Blume–Capel model on the stretched triangular lattice, with J₁, J₂, J₃, J₄ and D

The infinite stretched triangular lattice consists of the integer points (x, y) with x + y even, with metric R² = x² + 5y². Each site has a spin S = 0 or ±1, and H = Σ J SᵢSⱼ + Σ D Sᵢ², counting each pair once, with couplings labelled by symmetry class.

class | R² | example | pairs per site
1 | 4 | (0,0) to (2,0) | 1
2 | 6 | (0,0) to (1,1) | 2
3 | 14 | (0,0) to (3,1) | 2
4 | 16 | (0,0) to (4,0) | 1

Bound the ground-state energy per site, E₀, for (J₁, J₂, J₃, J₄, D) = (8, 1, 2, 3, 7), (4, −4, 1, 2, 3), (8, 7, −2, 4, 7) and (−5, 1, −2, 3, 6).

With spatial averages Q = ⟨S²⟩ and C = ⟨SᵢSⱼ⟩, the energy per site is E = J₁C₁ + 2J₂C₂ + 2J₃C₃ + J₄C₄ + DQ. An inequality that holds in every state of a small cluster can be averaged over all the cluster's symmetry images. That makes it a linear constraint on these moments in any configuration, periodic or not. Below, a, b, c, … are the values on a cluster's sites, in order, and brackets give the classes of their pairs. Each step adds a constraint that the last optimum violates, and minimizes E again. The steps were picked from a wider search, with the final certificate known.

For (8, 1, 2, 3, 7), E = 7Q + 8C₁ + 2C₂ + 4C₃ + 3C₄. Term by term, E ≥ −17 at the moments (Q, C₁, C₂, C₃, C₄) = (0, −1, −1, −1, −1).
On the pair a (0,0), b (2,0) [in class 1], a² + b² + 2ab ≥ 0 in all 3² states, so L₁ = Q + C₁ ≥ 0. It was −1 at the last optimum; now linear programming gives E ≥ −10 at (1, −1, −1, −1, −1).
On the triangle a (−2,0), b (0,0), c (1,1) [ab in class 1; bc in 2; ac in 3], a² + c² + ab + 2ac + bc ≥ 0 in all 3³ states, so L₂ = 2Q + C₁ + C₂ + 2C₃ ≥ 0. It was −2; now E ≥ −6 at (1, −1, −1, 0, −1).
On (−2,0), (0,0), (2,0) [ab, bc in 1; ac in 4], a² + 2b² + c² + 3ab + 2ac + 3bc ≥ 0 in all 3³ states, so L₃ = 2Q + 3C₁ + C₄ ≥ 0. It was −2; now E ≥ −2 at (1, −1/3, −1, −1/3, −1).
On the sites of L₃, a² + c² + ab + 2ac + bc ≥ 0 in all 3³ states, so L₄ = Q + C₁ + C₄ ≥ 0. It was −1/3; now E ≥ −3/2 at (1, −1/2, −1, −1/4, −1/2).
On the sites of L₃, ab + ac + bc ≥ −1 in all 3³ states, so L₅ = 1 + 2C₁ + C₄ ≥ 0. It was −1/2; now E ≥ −1 at (2/3, −1/3, −1, 0, −1/3).
The certificate is E + 1 = 2L₂ + L₃ + L₄ + L₅, in which no term is negative. From above, a search of periodic cells suggests S = −1 where x ≡ 0, 1 mod 6; S = +1 for 3, 4; otherwise S = 0 (6-site cell). Per cell SᵢSⱼ sums to −2 over 6, 4 over 12, −8 over 12 and −2 over 6 pairs, and the moments are (2/3, −1/3, 1/3, −2/3, −1/3), so E₀ = −1.
Relative to the ordering energy (a uniformly random configuration’s energy minus this one’s), 14/3 + 1 = 17/3, the gap went 282%, 159%, 88%, 18%, 8.8%, 0, and dropping one constraint reopens it to 88% (L₂), 8.8% (L₃), 8.8% (L₄) or 8.8% (L₅). The simpler choice of S = 0 where x ≡ 0 mod 5; S = −1 for 3, 4; otherwise S = +1 (5-site cell) has moments (4/5, −3/5, 1/5, −3/5, 1/5), so the certificate's nonzero term is L₄ = 2/5, and it lies 2/5 above the lower bound.

For (4, −4, 1, 2, 3), E = 3Q + 4C₁ − 8C₂ + 2C₃ + 2C₄. With L₁ to L₅, E ≥ −10 at (2/3, −1/3, 1, −1, −1/3).
On (0,0), (1,1) [in class 2], the integer N = a−b has ⟨N⟩ = 0 and ⟨N²⟩ = 2Q − 2C₂, so N(N−1) ≥ 0 gives L₆ = Q − C₂ ≥ 0. It was −1/3; now E ≥ −9 at (1, −1, 1, −1, 1).
On (0,0), (2,0), (1,1) [ab in 1; ac, bc in 2], (a+b−2c)(a+b−2c−1) ≥ 0 gives L₇ = 3Q + C₁ − 4C₂ ≥ 0. It was −2; now E ≥ −7 at (1, 0, 3/4, −1, −1).
On the sites of L₇, ab − ac − bc ≥ −1 in all 3³ states, so L₈ = 1 + C₁ − 2C₂ ≥ 0. It was −1/2; now E ≥ −23/4 at (3/4, 1/4, 5/8, −1, −1).
On the sites of L₂, a² + c² − ab + 2ac − bc ≥ 0 in all 3³ states, so L₉ = 2Q − C₁ − C₂ + 2C₃ ≥ 0. It was −11/8; now E ≥ −9/2 at (1, 0, 1/2, −3/4, −1).
On the sites of L₂, −ab + ac − bc ≥ −1 in all 3³ states, so L₁₀ = 1 − C₁ − C₂ + C₃ ≥ 0. It was −1/4; now E ≥ −30/7 at (6/7, −1/7, 3/7, −5/7, −5/7).
The certificate is E + 30/7 = (13/7)L₄ + (1/7)L₅ + (23/7)L₈ + (4/7)L₉ + (6/7)L₁₀. Take S = 0 where x ≡ 0 mod 7; S = −1 for 4, 5, 6; otherwise S = +1 (7-site cell). Per cell SᵢSⱼ sums to −1 over 7, 6 over 14, −10 over 14 and −5 over 7 pairs, which matches the optimum, so E₀ = −30/7.
Relative to the ordering energy, 2 + 30/7 = 44/7, the gap went 91%, 75%, 43%, 23%, 3.4%, 0, and dropping one constraint reopens it to 8.7% (L₄), 0.76% (L₅), 24% (L₈), 4.2% (L₉) or 3.4% (L₁₀). For general couplings the multipliers are (8J₄ + 3D − 4J₁ − 4J₂ − 12J₃)/7 on L₄, (4J₁ + 4J₂ + 12J₃ − J₄ − 3D)/7 on L₅, (J₁ − 6J₂ − 4J₃ − 2J₄ + D)/7 on L₈, (2J₁ + 2J₂ + 6J₃ − 4J₄ + 2D)/7 on L₉ and (2J₃ + 8J₄ − 4J₁ − 4J₂ − 4D)/7 on L₁₀. Varying J₂ alone, the proof holds for −17/4 ≤ J₂ ≤ −5/2. Above −5/2 the structure is beaten by S = −1 where x ≡ 0, 1 mod 6; S = +1 for 3, 4; otherwise S = 0 (6-site cell), with moments (2/3, −1/3, 1/3, −2/3, −1/3).

For (8, 7, −2, 4, 7), E = 7Q + 8C₁ + 14C₂ − 4C₃ + 4C₄. With L₁ to L₁₀, E ≥ −18 at (0, 0, −1, 1, 0).
On (0,0), (3,1) [in class 3], (a−b)(a−b−1) ≥ 0 gives L₁₁ = Q − C₃ ≥ 0. It was −1; now E ≥ −16 at (2/3, −1/3, −1, 2/3, −1/3).
On the sites of L₇, ab + ac + bc ≥ −1 in all 3³ states, so L₁₂ = 1 + C₁ + 2C₂ ≥ 0. It was −4/3; now E ≥ −10 at (0, 1, −1, 0, −1).
On the sites of L₂, a² + c² − ab − 2ac + bc ≥ 0 in all 3³ states, so L₁₃ = 2Q − C₁ + C₂ − 2C₃ ≥ 0. It was −2; now E ≥ −7 at (1, 0, −1/2, 3/4, −1).
On (0,0), (4,0), (1,1) [ac in 2; bc in 3; ab in 4], ab − ac − bc ≥ −1 in all 3³ states, so L₁₄ = 1 − C₂ − C₃ + C₄ ≥ 0. It was −1/4; now E ≥ −62/9 at (8/9, 1/9, −5/9, 5/9, −1).
On the sites of L₂, −ab − ac + bc ≥ −1 in all 3³ states, so L₁₅ = 1 − C₁ + C₂ − C₃ ≥ 0. It was −2/9; now E ≥ −48/7 at (6/7, −1/7, −3/7, 5/7, −5/7).
The certificate is E + 48/7 = (25/7)L₄ + (44/7)L₁₂ + (12/7)L₁₃ + (3/7)L₁₄ + (1/7)L₁₅. Take S = 0 where x ≡ 0, 7 mod 14; S = −1 for 1, 3, 4, 6, 9, 12; otherwise S = +1 (14-site cell). Per cell SᵢSⱼ sums to −2 over 14, −12 over 28, 20 over 28 and −10 over 14 pairs, which matches the optimum, so E₀ = −48/7.
Relative to the ordering energy, 14/3 + 48/7 = 242/21, the gap went 97%, 79%, 27%, 1.2%, 0.28%, 0, and dropping one constraint reopens it to 15% (L₄), 71% (L₁₂), 9.1% (L₁₃) or 0.28% (L₁₅). Dropping just L₁₄ costs nothing. As C₁ = −1/7 − (4/7)L₄ + (5/7)L₁₂ + (2/7)L₁₃ + (4/7)L₁₄ − (8/7)L₁₅, any configuration within ε of E₀ has −1/7 − 8ε ≤ C₁ ≤ −1/7 + (4/3)ε.

For (−5, 1, −2, 3, 6), E = 6Q − 5C₁ + 2C₂ − 4C₃ + 3C₄. With L₁ to L₁₅, E ≥ −5 at (1/2, 1, 0, 0, −1).
On the sites of L₁, (a−b)(a−b−1) ≥ 0 gives L₁₆ = Q − C₁ ≥ 0. It was −1/2; now E ≥ −18/5 at (3/5, 3/5, −1/5, 1/5, −1).
On the sites of L₃, a² + c² − ab + 2ac − bc ≥ 0 in all 3³ states, so L₁₇ = Q − C₁ + C₄ ≥ 0. It was −1; now E ≥ −4/5 at (4/5, 4/5, 2/5, 3/5, 0).
On a (−2,0), b (0,0), c (2,0), d (1,1), add these lines, whose means follow the arrows:
  2a² + b² + c² + d² → 5Q
  −2bc − 3ab → −5C₁
  2bd − 2cd → 0, in class 2
  −3ad → −3C₃
  3ac → 3C₄
Over 3⁴ states the least sum is 0, so L₁₈ = 5Q − 5C₁ − 3C₃ + 3C₄ ≥ 0. It was −9/5; now E ≥ −3/4 at (3/4, 0, −1/2, 1/2, −3/4).
The certificate is E + 3/4 = (1/2)L₁₂ + (3/4)L₁₃ + (1/4)L₁₅ + (3/4)L₁₇ + (3/4)L₁₈. Take S = 0 where x ≡ 0, 4 mod 8; S = −1 for 1, 3, 6; otherwise S = +1 (8-site cell). Per cell SᵢSⱼ sums to 0 over 8, −8 over 16, 8 over 16 and −6 over 8 pairs, which matches the optimum, so E₀ = −3/4.
Relative to the ordering energy, 4 + 3/4 = 19/4, the gap went 89%, 60%, 1.1%, 0, and dropping one constraint reopens it to 9.5% (L₁₃), 5.3% (L₁₅), 2.3% (L₁₇) or 1.1% (L₁₈). Dropping just L₁₂ costs nothing. As C₃ = 1/2 − L₁₂ + (3/2)L₁₃ + (1/2)L₁₅ + (9/2)L₁₇ − (3/2)L₁₈, any configuration within ε of E₀ has 1/2 − 2ε ≤ C₃ ≤ 1/2 + 6ε.

The searches whose results were kept took 0.4 s.